The best order of 8 unequal ions in a linear harmonic trap

8 classical particles move on the x axis: 2 of kind A (charge q = 1, trap energy 1.5x²), 3 of kind B (charge q = 1, trap energy 2x²), 2 of kind C (charge q = 2, trap energy 0.5x²) and 1 of kind D (charge q = 4, trap energy 1.5x²). A pair at distance r adds qq′/r. Find the order in the ground state, and enclose its energy E₀.

Bounds, including the cost of other orders, are rounded outwards (lower ones down, upper ones up), and the closest rival's energy down and its slack up. Percentages come from the printed bounds.

Clusters first. Write each trap energy as kx²/2. The k total 23, so Lagrange's identity bounds the trap energy below by Σ_pairs kk′r²/46, and each pair can be minimized alone.
pair | number | energy | best r | minimum
AA | 1 | (9/46)r² + 1/r | 1.367 | 1.0971
AB | 6 | (6/23)r² + 1/r | 1.242 | 1.2076
AC | 4 | (3/46)r² + 2/r | 2.484 | 1.2076
AD | 2 | (9/46)r² + 4/r | 2.17 | 2.7646
BB | 3 | (8/23)r² + 1/r | 1.129 | 1.3291
BC | 6 | (2/23)r² + 2/r | 2.257 | 1.3291
BD | 3 | (6/23)r² + 4/r | 1.972 | 3.0429
CC | 1 | (1/46)r² + 4/r | 4.514 | 1.3291
CD | 2 | (3/46)r² + 8/r | 3.944 | 3.0429
So E₀ ≥ 47.20. The sum of a triple's three such pair energies has the minimum (certified as below) ABA 3.8036 (×3), AAC 3.6686 (×2), AAD 7.0134 (×1), ABB 4.1135 (×6), ABC 3.8424 (×12), ABD 7.2754 (×6), CAC 3.7522 (×2), CAD 7.0581 (×4), BBB 4.4487 (×1), BBC 4.1341 (×6), BBD 7.7899 (×3), CBC 3.9873 (×3), CBD 7.4228 (×6), CDC 7.8048 (×1). Each pair lies in 6 triples, and dividing the total by 6 gives E₀ ≥ 48.81. The 70 clusters of 4, divided by 15, give 50.58. The 56 clusters of 5, divided by 20, give 52.33.

In a fixed order each pair energy is convex in x′ − x, so it lies above its tangent at trial positions, a constant force qq′/r². The particles then decouple. With G the net force on one from the others, minimizing kx²/2 − Gx gives E ≥ E_trial − Σ (kx − G)²/(2k) for that whole order. Take CCABBBAD at −3.43, −2.08, −1.06, −0.53, −0.05, 0.42, 0.95, 2.16. For each later particle, a row gives the distance, the pair energy and the force on that particle.
C₁ | 1.35, 2.963, 2.195 | 2.37, 0.8439, 0.356 | 2.9, 0.6897, 0.238 | 3.38, 0.5917, 0.175 | 3.85, 0.5195, 0.135 | 4.38, 0.4566, 0.104 | 5.59, 1.4311, 0.256
C₂ | 1.02, 1.9608, 1.922 | 1.55, 1.2903, 0.832 | 2.03, 0.9852, 0.485 | 2.5, 0.8, 0.32 | 3.03, 0.6601, 0.218 | 4.24, 1.8868, 0.445
A₃ | 0.53, 1.8868, 3.56 | 1.01, 0.9901, 0.98 | 1.48, 0.6757, 0.457 | 2.01, 0.4975, 0.248 | 3.22, 1.2422, 0.386
B₄ | 0.48, 2.0833, 4.34 | 0.95, 1.0526, 1.108 | 1.48, 0.6757, 0.457 | 2.69, 1.487, 0.553
B₅ | 0.47, 2.1277, 4.527 | 1, 1, 1 | 2.21, 1.81, 0.819
B₆ | 0.53, 1.8868, 3.56 | 1.74, 2.2989, 1.321
A₇ | 1.21, 3.3058, 2.732
particle | G | kx | slack
C₁ | −3.459 | −3.43 | 0.0004205
C₂ | −2.027 | −2.08 | 0.001405
A₃ | −3.353 | −3.18 | 0.004988
B₄ | −1.828 | −2.12 | 0.01066
B₅ | −0.366 | −0.2 | 0.003445
B₆ | 1.666 | 1.68 | 2.450×10⁻⁵
A₇ | 2.855 | 2.85 | 4.167×10⁻⁶
D₈ | 6.512 | 6.48 | 0.0001707
The rows' pair energies sum to 7.4955 + 7.5832 + 5.2923 + 5.2986 + 4.9377 + 4.1857 + 3.3058, and the trap adds 19.0028. The minimum for CCABBBAD is therefore in [57.080, 57.102].

trial for CCABBBAD | lower | upper | gap/E₀
equal spacing 0.8 from −3.3, matched to the equilibrium | 21 | 64 | 75%
equilibrium rounded to 0.1 | 54.9 | 57.3 | 4.2%
equilibrium rounded to 0.01 | 57.080 | 57.102 | 0.039%
equilibrium rounded to 0.001 | 57.099915 | 57.099976 | 0.00011%
Measured from the final upper bound, the cluster bounds leave 17%, 15%, 11% and 8.4%.

The closest rival, CAABBBDC, taken at −2.81, −1.42, −0.87, −0.37, 0.1, 0.59, 1.66, 3.43, has the unbalanced forces −0.005, −0.105, 0.182, 0.002, −0.13, 0.038, 0.021, −0.014, so it can't go below its energy less its slack, 57.342 − 0.010 = 57.332. Certifying all 840 orders (up to reflection) at their equilibria, in interval arithmetic, took 1.8 s. The table has the lowest 14 and the highest two.
rank | order | spacings | E, at least
1 | CCABBBAD | 1.36, 1.01, 0.54, 0.47, 0.47, 0.53, 1.21 | 57.099970
2 | CAABBBDC | 1.39, 0.56, 0.50, 0.47, 0.49, 1.07, 1.77 | 57.341
3 | CCAABBBD | 1.35, 1.01, 0.53, 0.48, 0.47, 0.51, 1.25 | 57.353
4 | CCABBABD | 1.36, 1.01, 0.54, 0.47, 0.47, 0.50, 1.24 | 57.441
5 | CABBBADC | 1.40, 0.58, 0.48, 0.47, 0.50, 1.05, 1.76 | 57.486
6 | CCBABBAD | 1.36, 1.04, 0.50, 0.47, 0.47, 0.53, 1.21 | 57.501
7 | CCABABBD | 1.35, 1.01, 0.54, 0.47, 0.46, 0.50, 1.24 | 57.513
8 | CCBBBAAD | 1.37, 1.04, 0.51, 0.47, 0.47, 0.52, 1.20 | 57.513
9 | CCBBABAD | 1.37, 1.04, 0.51, 0.46, 0.47, 0.53, 1.21 | 57.622
10 | CABABBDC | 1.40, 0.57, 0.47, 0.47, 0.49, 1.07, 1.76 | 57.633
11 | CABBABDC | 1.40, 0.57, 0.48, 0.46, 0.49, 1.07, 1.76 | 57.682
12 | CCBABABD | 1.36, 1.04, 0.50, 0.47, 0.47, 0.49, 1.24 | 57.849
13 | CCBAABBD | 1.36, 1.04, 0.49, 0.47, 0.46, 0.50, 1.24 | 57.927
14 | CCBBAABD | 1.37, 1.04, 0.50, 0.46, 0.46, 0.49, 1.23 | 57.976
839 | BAACDCBB | 0.46, 0.42, 0.51, 0.90, 0.90, 0.49, 0.47 | 88.20
840 | BAACCDBB | 0.46, 0.42, 0.50, 0.69, 0.91, 0.66, 0.48 | 88.31
The first equilibrium's energy is at most 57.099971. So 57.099970 ≤ E₀ ≤ 57.099971, and the ground state is CCABBBAD. Any inequivalent order costs at least 0.24 more, about 0.42% of E₀.